Certified bond orders and charges of an acyclic C₁₀H₁₂ dication in the Hubbard model

The neutral parent is C₁₀H₁₂, with the SMILES [CH2]C(=C)C=CC=C([CH2])C=C. Its 10 carbons, numbered in that order, have one π orbital each, and the nine bonds are 1–2–3, 4–5–6–7–8, 9–10, 2–4 and 7–9. The Hamiltonian is H = −t Σ hᵢⱼ + U Σ nᵢ↑nᵢ↓, where hᵢⱼ = Σσ (c†ᵢσ cⱼσ + h.c.) hops along a bond. Here t = 1 and U = 4, so energies are in units of t.

Consider the lowest state of this finite lattice model with eight π electrons and total spin S = Sᶻ = 0, or the equal mixture if there are several. We bound its expectation values of 12 local operators X, such as h₉,₁₀, n₉, n₁↑n₁↓ and S₉·S₁₀. A bond's order is ⟨hᵢⱼ⟩/2.

Bounds are rounded outwards (lower ones down, upper ones up, after a tiny safety margin that can shift even round values). Ratios and percentages come from the printed numbers.

The Hückel levels are ±2.031, ±1.788, ±1.119, ±0.651 and 0 (twice), so eight free electrons close a shell below a gap of 0.651. A Lanczos vector of spin 0 over 44,100 determinants shows that the lowest singlet has ⟨H⟩ ≤ −6.9582, against −5.7363 for the best determinant found, a correlation energy of 1.2219. So that singlet's ⟨X⟩ lies between the least and greatest values over all moments that obey its ceiling on ⟨H⟩, make ⟨A†B⟩ a positive semidefinite matrix, and have ⟨A†Z⟩ = 0 for Z = Σnᵢ − 8 and the total Sᶻ and S⁺. They are also invariant under spin rotations and the symmetry (1↔3). A and B run over 1, cᵢσ, nᵢ, nᵢ↑nᵢ↓, cᵢ↑cᵢ↓ and the spins Sᵢ and the families below, together with adjoints, spin-rotated images and i ↔ j.

level | added | moments | ⟨H⟩ ≥ | room under the ceiling | room/correlation energy | seconds for all X
1 | nᵢ↓cᵢ↑ on the 10 atoms | 386 | −8.0314 | 1.0732 | 88% | 4.8
2 | Sᶻᵢcⱼ↑ + S⁻ᵢcⱼ↓ on the 9 bonds | 721 | −7.3648 | 0.4066 | 33% | 14
3 | Sᶻᵢcₖ↑ + S⁻ᵢcₖ↓ on the 10 pairs i, k two bonds apart; c†ᵢσ cⱼσ′ and cᵢσ cⱼσ′ on the 9 bonds | 1594 | −7.2374 | 0.2792 | 23% | 95
4 | stationarity conditions, ⟨[H, A†B]⟩ = 0, true of any eigenstate, for A and B of the form cᵢ↑ or nᵢ↓cᵢ↑ | 1682 | −7.2275 | 0.2693 | 22% | 120

Each end of each interval on ⟨X⟩ has its own verified certificate.

X | free electrons | level 1 | level 2 | level 3 | level 4 | symmetry-averaged trial state
h₁₂ | 1.250 | [0.17, 1.42] | [0.55, 1.35] | [0.620, 1.307] | [0.708, 1.204] | 1.081
h₂₄ | 0.897 | [−0.50, 1.74] | [0.06, 1.45] | [0.198, 1.354] | [0.328, 1.184] | 0.713
h₄₅ | 1.377 | [−0.36, 1.88] | [0.39, 1.66] | [0.511, 1.575] | [0.604, 1.393] | 1.182
h₇₉ | 0.798 | [−0.51, 1.69] | [0.14, 1.50] | [0.231, 1.400] | [0.362, 1.214] | 0.707
h₉,₁₀ | 1.829 | [−0.07, 1.97] | [0.38, 1.81] | [0.576, 1.752] | [0.709, 1.423] | 1.346
h₉,₁₀ − h₇₉ | 1.031 | [−1.34, 2.07] | [−0.83, 1.45] | [−0.589, 1.334] | [−0.356, 1.037] | 0.639
n₁ | 0.429 | [0.24, 1.17] | [0.39, 1.06] | [0.458, 1.014] | [0.524, 0.970] | 0.660
n₉ | 1.000 | [0.11, 1.36] | [0.33, 1.20] | [0.452, 1.155] | [0.565, 1.019] | 0.952
n₁↑n₁↓ | 0.046 | [−0.001, 0.188] | [−0.001, 0.111] | [−0.001, 0.092] | [0.005, 0.063] | 0.014
n₉↑n₉↓ | 0.250 | [−0.01, 0.40] | [−0.01, 0.27] | [0.000, 0.233] | [0.011, 0.141] | 0.088
S₂·S₄ | −0.075 | [−0.71, 0.71] | [−0.47, 0.14] | [−0.400, 0.103] | [−0.353, 0.091] | −0.079
S₉·S₁₀ | −0.314 | [−0.75, 0.75] | [−0.69, 0.12] | [−0.668, 0.018] | [−0.609, −0.001] | −0.533

Level 4 proves that atom 1 has a positive π charge. No level proves that bond 9–10 has a higher order than 7–9, that the interaction lowers ⟨n₁↑n₁↓⟩, that the interaction lowers ⟨S₉·S₁₀⟩ or that atom 9 has a positive π charge, as in the trial state. Subtracting level 4's intervals of h₉,₁₀ and h₇₉ would give [−0.505, 1.061], 1.12 times as wide as bounding the difference itself. Stationarity narrows the intervals by 11% for S₉·S₁₀ up to 44% for n₉↑n₉↓.

A worse trial state raises the ceiling. At level 3 the interval for h₇₉ then grows like this:

ceiling raised by | room | interval | width/√room
0 | 0.2792 | [0.231, 1.400] | 2.2
0.3 | 0.5792 | [−0.090, 1.582] | 2.2
0.8 | 1.0792 | [−0.484, 1.767] | 2.2
4 | 4.2792 | [−1.702, 2.001] | 1.8

From the first row to the third, the width goes as the room to the power 0.48, near the ½ expected if the least energy at fixed ⟨X⟩ is quadratic in ⟨X⟩.